6 to 54 fermions held together by springs and Coulomb repulsion in two dimensions

N identical fermions move in the two-dimensional continuum at zero total momentum, with H = Σpᵢ²/2m + Σv(rᵢⱼ) over all pairs and v(r) = r² + 3/r. Units are ħ = m = 1. They have three spin states. Bound the bottom E of the spectrum when these hold 2 + 2 + 2, 5 + 5 + 5, 8 + 7 + 7 or 18 + 18 + 18 particles.

Bounds are rounded outwards (lower ones down, upper ones up). Gaps come from the printed numbers.

Pairs. At zero total momentum H is the sum over pairs of ap² + v with a = 2/N (Hall–Post), so an even pair is above that operator's lowest even level, and an odd pair above its lowest odd one. Even pairs outnumber odd ones by at most Σ(column − row) over the Young diagram whose columns are the spin populations.
Stars. H is also half the sum, over each choice of a central particle, of the others moving independently around it in ap² + v with a = 1/(N − 1) (Lévy-Leblond). They must fill its levels by Pauli's rule. Let Fₙ be the sum of the lowest n states; labels such as 1p count the levels within a partial wave. A spin state with n particles then contributes [(N − n)Fₙ + nFₙ₋₁]/2.
Upper bounds come from determinants of oscillator orbitals, the lowest being exp(−r²/2s), filled in the order x, y, xx, xy, …. With Q quanta, their internal kinetic energy is (Q + (N − 1))/2s, and their potential energy is a sum of Talmi integrals Iₖ, the means of v in the densities r²ᵏ exp(−r²/2s). As v is convex in r², any tangent α + λr² lies below it, and that solvable problem bounds E from the same side (envelope theory).

N = 2 + 2 + 2. At a = 1/3 the even and odd levels are at least 4.913 and 5.189. The diagram gives 3, so at least 6 of the 15 pairs are odd, and E ≥ 9 × 4.913 + 6 × 5.189 ≥ 75.35. At a = 1/5 the lowest states are at or above 4.695 (1s) and 4.859 (1p ×2), so E ≥ 6 F₂ + 3 F₁ = 6 × 9.554 + 3 × 4.695 ≥ 71.40. The determinant has Q = 3 and ⟨H⟩ = 4/s + (33/4)I₀ + (9/2)I₁ + (9/4)I₂. At s = 0.668, I₀, I₁, … ≈ 5.936, 4.972, 5.733, so ⟨H⟩ ≈ 5.99 + 84.25 and E ≤ 90.24. The tangent at r = 1.29 has α ≈ 3.4884 and λ ≈ 0.30125, so E ≥ 15α + 8√(12λ) ≥ 67.53.

N = 5 + 5 + 5. At a = 2/15 the even and odd levels are at least 4.557 and 4.665. The diagram gives −15, so at least 60 of the 105 pairs are odd, and E ≥ 45 × 4.557 + 60 × 4.665 ≥ 484.9. At a = 1/14 the lowest states are at or above 4.390 (1s), 4.448 (1p ×2) and 4.609 (1d ×2), so E ≥ 15 F₅ + 7.5 F₄ = 15 × 22.504 + 7.5 × 17.895 ≥ 471.7. The determinant has Q = 18 and ⟨H⟩ = 16/s + (2043/64)I₀ + (723/16)I₁ + (105/32)I₂ + (243/16)I₃ + (603/64)I₄. At s = 0.445, I₀, I₁, … ≈ 6.526, 4.598, 4.784, 5.321, 5.991, so ⟨H⟩ ≈ 36.0 + 569.1 and E ≤ 605.1. The tangent at r = 1.27 has α ≈ 3.5433 and λ ≈ 0.26772, so E ≥ 105α + 32√(30λ) ≥ 462.7.

N = 8 + 7 + 7. At a = 1/11 the even and odd levels are at least 4.449 and 4.522. The diagram gives −49, so at least 140 of the 231 pairs are odd, and E ≥ 91 × 4.449 + 140 × 4.522 ≥ 1037. At a = 1/21 the lowest states are at or above 4.306 (1s), 4.344 (1p ×2), 4.454 (1d ×2), 4.623 (1f ×2) and 4.842 (1g ×2), so E ≥ 7 F₈ + 19 F₇ + 7 F₆ = 7 × 35.990 + 19 × 31.148 + 7 × 26.525 ≥ 1029. The determinant has Q = 36 and ⟨H⟩ = 28.5/s + ⟨V⟩. At s = 0.373, ⟨H⟩ ≈ 76.4 + 1250.8 and E ≤ 1328. The tangent at r = 1.26 has α ≈ 3.5714 and λ ≈ 0.25014, so E ≥ 231α + 57√(44λ) ≥ 1014.

N = 18 + 18 + 18. At a = 1/27 the even and odd levels are at least 4.262 and 4.292. The diagram gives −405, so at least 918 of the 1431 pairs are odd, and E ≥ 513 × 4.262 + 918 × 4.292 ≥ 6126. At a = 1/53 the lowest states are at or above 4.168 (1s), 4.183 (1p ×2), 4.226 (1d ×2), 4.297 (1f ×2), 4.392 (1g ×2), 4.509 (1h ×2), 4.644 (1i ×2), 4.648 (2s), 4.664 (2p ×2) and 4.710 (2d ×2), so E ≥ 54 F₁₈ + 27 F₁₇ = 54 × 80.066 + 27 × 75.356 ≥ 6358. The determinant has Q = 165 and ⟨H⟩ = 109/s + ⟨V⟩. At s = 0.245, ⟨H⟩ ≈ 444.9 + 7768.2 and E ≤ 8214. The tangent at r = 1.26 has α ≈ 3.571 and λ ≈ 0.2501, so E ≥ 1431α + 218√(108λ) ≥ 6243.

Summary. The first bound puts every pair in the even level. The gap is between the best lower bound and the upper one, relative to the trial state's kinetic energy.
N | no Pauli rule | parity | stars | envelope | upper bound | gap
2 + 2 + 2 | 73.69 | 75.35 | 71.40 | 67.53 | 90.24 | 249% (parity)
5 + 5 + 5 | 478.4 | 484.9 | 471.7 | 462.7 | 605.1 | 334% (parity)
8 + 7 + 7 | 1027 | 1037 | 1029 | 1014 | 1328 | 381% (parity)
18 + 18 + 18 | 6098 | 6126 | 6358 | 6243 | 8214 | 417% (stars)